A donor in a square quantum well in a strong magnetic field

A unit charge sits at the origin, and the electron is kept to −0.125 < z < 0.375 by hard walls, with no image forces. In effective atomic units the nonrelativistic electron has H = ½(p + A)² − 100 − 1/r, with A = 100(−y, x, 0), so B = 200, and the lowest Landau level is at 0. In the 3D continuum, enclose E, the lowest level with L_z = −1.

Bounds, including those on constants and percentages, are rounded outwards (lower ones down, upper ones up), as are the least and greatest depths. Gaps and percentages come from the printed numbers.

Binding is measured from the empty well's lowest level, 2π² ≈ 19.73921.

The Landau level n costs 200n. Let Vₙ(z) be the attraction's element between levels 0 and n. A unit charge at the origin has V₀ = 10·[(1 − 2ζ²)g + 2ζ]/2, with ζ = 10·|z| and g = √π exp(ζ²) erfc ζ. That peaks at ½√(100π) ≤ 8.87, where (Vₙ/V₀)² = 1/8, 3/64 and 25/1024 for n = 1, 2, 3, and falls as 1/|z| − 0.01/|z|³. On n ≥ 1, a computed matrix norm gives 1/r ≤ 0.73n√B, so the attraction and E use at most 0.73/√200 + 19.740/200 ≤ 0.16 of those levels' cost. Completing the square on them puts E between the lowest levels of the 1D wells V₀ and
  W = V₀ + Y/0.84,  Y = Σ Vₙχₙ over all n ≥ 1.
Freezing z gives χₙ = Vₙ/(200n), and Schur's test allows the smoothed χₙ = (200n + ½p_z²)⁻¹Vₙ, taken on the whole line. The table's Y is summed from unrounded Vₙ.
z | axial attraction | V₀ | V₁ | V₂ | frozen Y | smoothed Y
0 | ∞ | 8.86 | 3.13 | 1.9 | 0.066 | 0.048
0.025 | 40.0 | 8.47 | 2.77 | 1.6 | 0.048 | 0.039
0.05 | 20.0 | 7.73 | 2.17 | 1.1 | 0.028 | 0.025
0.1 | 10.0 | 6.21 | 1.23 | 0.46 | 0.0082 | 0.0092
0.2 | 5.00 | 4.16 | 0.422 | 0.091 | 9.1e-4 | 0.0012

The nodes of u″ = −q²u, q² = 2(depth + ε), count the levels below ε. Take ε = 13.61 with the frozen W's greatest depth in each step, and ε = 14.19 with V₀'s least. Start from u(−0.125) = 0, and carry q and u′/u unrounded.
z | greatest | q | final u′/u | least | q | final u′/u
−0.125 to −0.05 | 7.77 | 6.54 | 12.2 | 5.57 | 6.29 | 12.3
−0.05 to −0.02 | 8.67 | 6.68 | 7.94 | 7.72 | 6.62 | 8.00
−0.02 to 0.02 | 8.95 | 6.72 | 4.59 | 8.59 | 6.75 | 4.62
0.02 to 0.04 | 8.67 | 6.68 | 3.38 | 8.03 | 6.67 | 3.41
0.04 to 0.06 | 8.09 | 6.59 | 2.35 | 7.4 | 6.57 | 2.38
0.06 to 0.07 | 7.44 | 6.49 | 1.88 | 7.09 | 6.52 | 1.90
0.07 to 0.09 | 7.12 | 6.44 | 1.01 | 6.48 | 6.43 | 1.03
0.09 to 0.11 | 6.51 | 6.34 | 0.199 | 5.93 | 6.34 | 0.219
0.11 to 0.13 | 5.96 | 6.26 | −0.585 | 5.44 | 6.27 | −0.568
0.13 to 0.15 | 5.47 | 6.18 | −1.37 | 5.02 | 6.20 | −1.36
0.15 to 0.17 | 5.04 | 6.11 | −2.18 | 4.64 | 6.14 | −2.17
0.17 to 0.2 | 4.66 | 6.04 | −3.52 | 4.14 | 6.05 | −3.52
0.2 to 0.23 | 4.17 | 5.96 | −5.15 | 3.74 | 5.99 | −5.15
0.23 to 0.27 | 3.76 | 5.89 | −8.30 | 3.3 | 5.91 | −8.33
0.27 to 0.375 | 3.32 | 5.82 | −30700 | 2.5 | 5.78 | 94400 (after a node)
With 0 and 1 nodes, 13.61 ≤ E ≤ 14.19.

With fine steps, and χ₁ to χ_N smoothed and used in the trial f(z)(|0⟩ + Σχₙ|n⟩):
N | lower | upper | gap/binding | seconds
0 | 13.869 | 13.888 | 0.32% | 0.1
1 | 13.8709 | 13.8775 | 0.11% | 0.1
3 | 13.8713 | 13.8757 | 0.075% | 0.1
10 | 13.8713 | 13.8753 | 0.068% | 0.1
40 | 13.8713 | 13.8753 | 0.068% | 0.1
Relative gaps use the electron's binding energy at the best upper bound, 5.86391. The adiabatic approximation, which keeps V₀ alone, has its level between 13.8871 and 13.8874. So the fine steps account for a gap of at most 0.0052%, and that approximation misses between 0.20% and 0.28% of the binding.

The adiabatic state has ⟨V₀⟩ ≈ 5.90, ⟨z⟩ ≈ 0.12 and √⟨z²⟩ ≈ 0.150 (uncertified), and rms distance from the axis √(4/200) ≈ 0.141.

Varying the lower wall's z at fixed width:
lower wall's z | lower | upper
0 | 15.9245 | 15.9261
−0.0625 | 14.9669 | 14.9697
−0.125 | 13.8713 | 13.8753
−0.1875 | 12.9927 | 12.9974
−0.25 | 12.6595 | 12.6646